Density-matrix conditions for an octagonal bipyramid in the attractive Hubbard model

The 10 sites have one orbital each, and the 24 bonds are 1–2–…–9, 1–8, 1–9, 1–10, 2–9, 2–10, 3–9, 3–10, 4–9, 4–10, 5–9, 5–10, 6–9, 6–10, 7–9, 7–10 and 8–10. The Hamiltonian is H = −t Σ hᵢⱼ + U Σ nᵢ↑nᵢ↓, where hᵢⱼ = Σσ (c†ᵢσ cⱼσ + h.c.) hops along a bond. Here t = −1 and U = −4, so energies are in units of |t|.

We bound E₀, the lowest energy of this finite lattice model with nine electrons and any spin, by minimizing ⟨H⟩ under conditions that every two-electron density matrix obeys. The dual solutions are verified in interval arithmetic.

Bounds are rounded outwards (lower ones down, upper ones up). Gaps, gains and their percentages come from the printed numbers.

The one-electron levels are −3.123, −2, −1.414 (twice), 0 (three times), 1.414 (twice) and 5.123, so nine free electrons leave an open shell, with one in the three orbitals at 0. The best determinant found gives E₀ ≤ −24.499 and a Lanczos vector of spin 1/2 over 52,920 determinants gives E₀ ≤ −26.040, a correlation energy of 1.541.

Averaged over spin rotations and the 32 permutations of the sites that preserve H, the one- and two-electron density matrices have 176 distinct entries, which fix ⟨H⟩ and are tied by ⟨Σnᵢ⟩ = 9 and ⟨c†c(Σnᵢ − 9)⟩ = 0. Condition D asks for ⟨A†A⟩ ≥ 0 for every combination A of products cc, which gives blocks of 55 singlet and 45 triplet pairs. Alone, it lets all 36 electron pairs take the ground state of two electrons with the one-body terms divided by 8. That energy is at least −4.0792 for a singlet and −0.6404 for a triplet, so E₀ ≥ 36×(−4.0792) = −146.8512. This puts 3.23 electrons in one orbital.

Q does the same for c†c†, and G for c†c less a constant, with 100 charge and 100 spin operators. T1 and T2 ask for ⟨A†A + AA†⟩ ≥ 0 with A made of ccc or of c†cc, in which three-electron terms cancel; T2 has 1000 spin-½ and 450 spin-3/2 operators. Symmetry splits the blocks further.

conditions | largest block | seconds | E₀ ≥ | gap/correlation energy
DQ | 16 | 0.1 | −145.901 | 7778%
DG | 22 | 0.3 | −27.663 | 105%
DQG | 22 | 0.3 | −27.547 | 98%
DQG + T1 | 63 | 1.1 | −27.335 | 84%
DQG + T2 terms within a bond | 27 | 0.4 | −27.546 | 98%
DQG + T2 terms on any two sites | 60 | 0.6 | −27.359 | 86%
DQG + T1 + T2 | 192 | 14 | −27.079 | 67%
DQG at Sᶻ = ½, without the spin average | 43 | 1.9 | −26.883 | 55%

The optima found violate the missing conditions by these lowest eigenvalues, for A with a unit vector of coefficients over distinct products of spin orbitals.

optimum | Q (singlet, triplet) | G (charge, spin) | T1 (spin ½, 3/2) | T2 (spin ½, 3/2)
D | −2.0, −2.0 | −10, −11 | −2.3, −2.2 | −11, −11
DQ | imposed | −3.5, −3.5 | −0.50, −0.50 | −3.5, −3.5
DG | −0.16, −0.023 | imposed | −0.17, −0.068 | −0.19, −0.078
DQG | imposed | imposed | −0.060, −0.047 | −0.082, −0.055
DQG + T1 | imposed | imposed | imposed | −0.034, −0.024

A most violated T2 operator at the DQG optimum has 0.1%, 48.2% and 51.7% of its weight on one, two and three sites. Of the 0.468 that T1 and T2 gain together, T1 alone brings 45% and T2 within bonds 0.2%. Taking one block out of DQG lowers its unrounded bound by 117.786 for G's spin block, 0.094 for G's charge block, 0.077 for Q's singlets, 0.050 for D's singlets, 0.014 for D's triplets and 0.003 for Q's triplets. Some of the uncertified optimal moments compare with the symmetry-averaged trial state's as follows.

moment | DQ | DQG | all five | trial state
⟨n₁⟩ | 0.911 | 0.933 | 0.928 | 0.974
⟨n₉⟩ | 0.855 | 0.766 | 0.787 | 0.606
⟨n₁↑n₁↓⟩ | 3.623 | 0.365 | 0.353 | 0.334
⟨n₉↑n₉↓⟩ | 3.382 | 0.273 | 0.270 | 0.157
⟨h₁₂⟩ | −0.135 | −0.821 | −0.807 | −0.852
⟨h₁₉⟩ | −0.115 | −0.444 | −0.448 | −0.455
⟨S₁·S₂⟩ | −0.008 | −0.042 | −0.045 | −0.044
⟨S₁·S₉⟩ | −0.007 | −0.016 | −0.017 | −0.017
natural occupation 4 | 1.000 | 1.755 | 1.700 | 1.809
natural occupation 5 | 0.969 | 0.511 | 0.566 | 0.612
natural occupation 6 | 0.969 | 0.511 | 0.566 | 0.612

As U varies, the first three rungs give these lower bounds.

U | best determinant | trial spin | E₀ ≤ | DQ | DG | DQG | last gap/correlation energy
−4 | −24.499 | 1/2 | −26.040 | −145.901 | −27.663 | −27.547 | 98%
1 | −13.977 | 1/2 | −14.086 | −14.542 | −14.210 | −14.172 | 79%
2 | −12.061 | 1/2 | −12.487 | −13.758 | −12.918 | −12.821 | 78%
4 | −8.310 | 1/2 | −9.904 | −12.845 | −11.172 | −10.999 | 69%
8 | −5.907 | 1/2 | −7.038 | −11.997 | −9.497 | −9.282 | 198%
16 | −5.123 | 1/2 | −5.551 | −11.387 | −8.479 | −8.263 | 634%